A Delsarte–Yudin test of the axes through the tensor product of simplices with 3 and 7 vertices as a ground state of 1/r² on ℝP¹¹

N = 21 undirected axes in ℝ¹² act as classical particles. Two at an angle θ have the distance r = sin θ. The energy E sums 1/r² over all 210 pairs, and E₀ is its minimum. The candidate is the axes through the tensor products of unit vectors to the vertices of regular simplices of 3 and 7 points.

Bounds are rounded outwards (lower ones down, upper ones up). Unlike other decimals, differences from a bound (also as percentages) use its printed value, and shares of the slack are rounded so that they add up.

Inner products multiply. Changing a factor contributes −1/2 and −1/6 respectively, in 2 and 6 ways. For axes these inner products are squared.

With t = cos²θ, a pair has f(t) = 1/(1 − t). The zonal polynomials of ℝP¹¹ are P₁ = (12t − 1)/11, P₂ = (224t² − 84t + 3)/143, P₃ = (384t³ − 288t² + 48t − 1)/143, P₄ = (12672t⁴ − 14784t³ + 5040t² − 504t + 7)/2431, P₅ = (512512t⁵ − 823680t⁴ + 443520t³ − 92400t² + 6300t − 63)/46189, … Decimals are calculated from unrounded values, and then rounded.
t | partners n | f | P₁ | P₂ | P₃ | P₄ | P₅
1/144 | 12 | 144/143 | −1/12 | 11/648 | −37/7776 | 9757/6345216 | −0.00051006
1/36 | 6 | 36/35 | −2/33 | 68/11583 | 29/34749 | −4987/3544398 | 0.0010766
1/4 | 2 | 4/3 | 2/11 | −4/143 | −1/143 | 29/4862 | −50/46189
So E/N = ½ Σ n f = 157072/15015. The candidate's structure factors S_k = 1 + Σ n P_k are S₁ = 0, S₂ = 1015/858, S₃ = 2219/2376, S₄ = 1.0219, S₅ = 0.99817, so it's a 1-design. Any configuration's S_k are sums of squares, and for h = Σ c_k P_k,
2E/N = 21c₀ − h(1) + Σ n (f − h) + Σ_(k≥1) c_k S_k.
A bound needs h ≤ f and c₁, c₂, … ≥ 0.

Interpolating f at its own 1/144, 1/144, 1/36, 1/36, 1/4, 1/4 gives Newton coefficients 144/143, 20736/20449, 746496/715715, 1.072808, 1.43041, 1.907213, and h = 1.110466 + 1.525031 P₁ + 1.735053 P₂ + 1.449809 P₃ + 0.7455538 P₄ + 0.1718834 P₅. It proves E₀/N ≥ 8.290, and misses the candidate by (c₂S₂ + c₃S₃ + c₄S₄ + c₅S₅)/2 ≈ 2.17.

With S₁ = 0 the 20 partners have the mean t = 3/80, so Jensen's inequality suggests a tangent there. At t = 3/80, f = 80/77 and f′ = 6400/5929, so the tangent is h = 160/147 + (1600/1617) P₁. The slack f − h = (6400/5929)(t − 3/80)²/(1 − t) is nonnegative on [0, 1). Hence E₀/N ≥ (21c₀ − h(1))/2 = (21 × 160/147 − 160/77)/2, and
10.3896 ≤ E₀/N ≤ 10.4611.

These bounds differ by 0.0715, which is 11% of the 0.650 saved over random positions. Of the slack, 8.5% comes from t = 1/144, 0.5% from t = 1/36 and 91.0% from t = 1/4. The candidate is not a ground state: numerical descent reaches a verified E/N ≤ 10.3914, which is below the candidate's E/N by 0.0696, or 97% of the gap. So 10.3896 ≤ E₀/N ≤ 10.3914.